Bounds from closed walks for the Hubbard model on a two-dimensional net with four-rings, 10-rings and four sites per cell at n = 1

Spin-½ electrons move on an infinite two-dimensional lattice with sites A, B, C and D in each cell. Each cell's bonds, with the far end's cell offset in brackets, are of four types:
  α: A–C, D–C(1,1)
  β: A–D
  γ: B–D, A–B(0,1)
  δ: B–B(0,1)
Coordination numbers are 3 for A and D, 4 for B, and 2 for C.

  H = −Σ_bonds t T_ij + Σ_sites U d_i,

with T_ij = Σ_σ (c†_iσ c_jσ + h.c.), n_i = n_i↑ + n_i↓ and d_i = n_i↑ n_i↓. Here t = 1 and U = 5. There is n = 1 electron per site, and e is the ground-state energy per site. What do closed walks prove about e and ⟨d⟩?

Bounds are rounded outwards (lower ones down, upper ones up). Gaps come from the printed bounds, as does the percentage after “at least”, which is rounded down.

The Langer–Mattis bound. The lattice is bipartite, so averaging over particle–hole conjugation makes every ⟨n_iσ⟩ = ½. Then b_iσ = (2n_i,−σ − 1)c_iσ has {b, b†} = 1 and ⟨{c, b†}⟩ = 0, so c and b obey Pauli's principle as two orbitals would. Since d = (c†b + b†c)/4 + n_σ/2, H is quadratic in them apart from U/4 per site, and a level ε of the hopping matrix gives the block [[ε, 0.625], [0.625, 0]] for each spin. Filling the negative levels gives
  e ≥ 1.25 − avg √(ε² + 1.5625),
where avg is the mean over that matrix's spectrum. The Fermi sea in a staggered magnetic field ±Δ has ⟨d_i⟩ = ¼ − m_i², m_i being its staggered shift of ⟨n_i↑⟩. With |U|m² ≥ 2Δm − Δ²/|U|,
  e ≤ 1.25 + Δ²/5 − avg √(ε² + Δ²).

At wave vector k the levels solve ε⁴ + (2 cos k₂)ε³ − 5ε² − (4 cos k₂ − 2 cos(k₁ + k₂))ε + 2 + 2 cos k₁ = 0. Let w count the walks of j steps to each site. Then Σw², averaged over the start, is M_2j = avg ε^2j.
  From A (and likewise D), by j:
    1: 1 on C, D, B(0,1). Σw² = 3.
    2: 3 on A; 2 on B; 1 on D(−1,−1), D(0,1), B(0,2), C(1,1). Σw² = 17.
    3: 7 on B(0,1); 6 on D; 4 on C; 2 on A(0,−1), B(0,−1), A(0,1); 1 on A(−1,−1), B(−1,−1), D(0,2), B(0,3), A(1,1), C(1,2). Σw² = 119.
    4: 17 on A, B; 11 on B(0,2); 10 on D(0,1); 7 on C(1,1); 6 on D(−1,−1); 4 on D(0,−1); 2 on B(−1,0), A(0,−2), B(0,−2), C(0,−1), C(0,1), A(0,2); 1 on A(−1,−2), B(−1,−2), C(−1,−1), D(0,3), B(0,4), D(1,1), A(1,2), B(1,2), C(1,3). Σw² = 933.
  From B, by j:
    1: 1 on A(0,−1), B(0,−1), D, B(0,1). Σw² = 4.
    2: 4 on B; 2 on D(0,−1), A; 1 on A(0,−2), B(0,−2), C(0,−1), D(0,1), B(0,2), C(1,1). Σw² = 30.
    3: 8 on B(0,−1), B(0,1); 7 on A(0,−1), D; 2 on D(0,−2), C, A(0,1), C(1,0); 1 on D(−1,−2), A(0,−3), B(0,−3), C(0,−2), D(0,2), B(0,3), A(1,1), C(1,2). Σw² = 250.
    4: 30 on B; 17 on D(0,−1), A; 12 on B(0,−2), B(0,2); 11 on A(0,−2), D(0,1); 8 on C(0,−1), C(1,1); 2 on 6 sites; 1 on 12 sites. Σw² = 2172.
  From C, by j:
    1: 1 on D(−1,−1), A. Σw² = 2.
    2: 2 on C; 1 on A(−1,−1), B(−1,−1), D, B(0,1). Σw² = 8.
    3: 4 on D(−1,−1), A; 2 on B(−1,0), B; 1 on A(−1,−2), B(−1,−2), C(−1,−1), D(0,1), B(0,2), C(1,1). Σw² = 46.
    4: 8 on B(−1,−1), C, B(0,1); 7 on A(−1,−1), D; 2 on D(−1,−2), D(−1,0), B(−1,1), A(0,−1), B(0,−1), A(0,1); 1 on D(−2,−2), A(−1,−3), B(−1,−3), C(−1,−2), D(0,2), B(0,3), A(1,1), C(1,2). Σw² = 322.
    5: 23 on D(−1,−1), A; 19 on B(−1,0), B; 12 on B(−1,−2), B(0,2); 11 on A(−1,−2), D(0,1); 8 on C(−1,−1), C(1,1); 4 on 4 sites; 2 on 6 sites; 1 on 12 sites. Σw² = 2538.
Carried on to j = 6, this gives M_2 = (2 × 3 + 4 + 2)/4 = 3, M_4 = (2 × 17 + 30 + 8)/4 = 18, M_6 = (2 × 119 + 250 + 46)/4 = 133.5, M_8 = (2 × 933 + 2172 + 322)/4 = 1090, M_10 = 9390.5 and M_12 = 83647.5.

In x = ε², the square root has negative even derivatives and positive odd ones. So Gauss's quadrature overestimates its mean, and Radau's, with an extra node at x = 0, underestimates it.
  One Gauss node, at M_2: e ≥ 1.25 − √(3 + 1.5625) ≥ −0.8861.
  One Radau node, at M_4/M_2 = 6 with weight M_2²/M_4 = 0.5, and Δ = 2.1: 1.25 + 0.882 − (0.5) × 2.1 − (0.5)√(6 + 4.41) gives e ≤ −0.5312.
More nodes are zeros of the orthogonal polynomials P_(j+1) = εP_j − a_j P_(j−1), with a_j = 3, 3, 17/6, 2.5, 2093/765, ≈2.1954. Numbers marked ≈ are rounded from exact fractions, which the later steps use. An equation with ≈ has rounded coefficients, and the nodes solve the exact one. Each sum is of weight × square root, and its bound is certified from unrounded values.
  Gauss, to M_6: 6x² − 53x + 51 = 0 at 1.09900 and 7.73434; 0.71350 × 1.63141 + 0.28650 × 3.04907 ≈ 2.03757, so e ≥ −0.7876.
  Radau, to M_8, Δ = 2: 6x² − 68x + 141 = 0 at 2.73220 and 8.60114; 0.31915 × 2.00000 + 0.48664 × 2.59465 + 0.19421 × 3.54981 ≈ 2.59037, so e ≤ −0.5403.
  Gauss, to M_10: 4590x³ − 64578x² + 218794x − 106743 = 0 at 0.58453, 4.36030 and 9.12446; 0.53748 × 1.46527 + 0.32207 × 2.43368 + 0.14045 × 3.26909 ≈ 2.03051, so e ≥ −0.7806.
  Radau, to M_12, Δ = 2: x³ − 16.265x² + 72.549x − 74.848 ≈ 0 at 1.47548, 5.40651 and 9.38270; 0.21999 × 2.00000 + 0.42468 × 2.33997 + 0.24158 × 3.06700 + 0.11375 × 3.65824 ≈ 2.59077, so e ≤ −0.5407.
Walks of 16 steps give −0.7798 ≤ e ≤ −0.5407, and of 24 or 32 steps give −0.7797 ≤ e ≤ −0.5407, in <0.1 s. By Radau's rule the lower formula is at most −0.7796.

Anderson's bound instead spreads one cell of H − μN over equivalent terms of an operator h on the sites A00 B00 D00 B01 D01 C11, numbered from 1, and takes its lowest level over all particle numbers. Sites are named by position, so B10 is site B of cell (1,0). The best weights, at μ = 2.5, round to
  h = −2 T_36 − T_13 − 0.4 T_14 − 1.31 T_23 − 0.29 T_45 − T_24 − 0.02 d_1 + 10.04 d_3 − 0.02 d_5 + 2.24 d_2 + 2.76 d_4 + 5 d_6 + 0.01 n_1 − 5.02 n_3 + 0.01 n_5 − 1.12 n_2 − 1.38 n_4 − 2.5 n_6.
With 0, 1, 2, … electrons the lowest levels are about 0.00, −6.51, −10.17, −12.26, −13.576, −13.607, −13.607, −13.607, −13.576, −12.26, −10.17, −6.51, 0.00. The proved minimum gives e ≥ [−13.6072 + 2.5 × 4]/4 = −0.9018.
Below, U varies, and the best bounds' gap is relative to |upper bound|.
U | Langer–Mattis | cluster | upper bound | gap
1.25 | −1.2208 | −1.4871 | −1.1586 | 5.4%
2.5 | −1.0342 | −1.2500 | −0.8782 | 18%
5 | −0.7797 | −0.9018 | −0.5407 | 44%
10 | −0.5050 | −0.5369 | −0.2914 | 73%
20 | −0.2843 | −0.2825 | −0.1487 | 90%
The cluster is better at U = 20. At large U the two formulas tend to −6/|U| and −3/|U|.

At U = 5, a matrix-product state of bond dimension 120 on independent strips improves the upper bound to −0.5732, so at least 13% of the gap between the two 32-step bounds lies on the upper side. Thus −0.7797 ≤ e ≤ −0.5732. The lower bound comes from walks of 32 steps, by a separate certificate that is not shown. Since e is concave in U with slope ⟨d⟩, the chord to U = 20 gives ⟨d⟩ ≥ (−0.2825 + 0.5732)/15 ≥ 0.019, and that to U = 1.25 gives ⟨d⟩ ≤ (−0.5732 + 1.2208)/3.75 ≤ 0.173. Uncertified, the lower formula's slope is 0.080, and the best trial state has 0.083.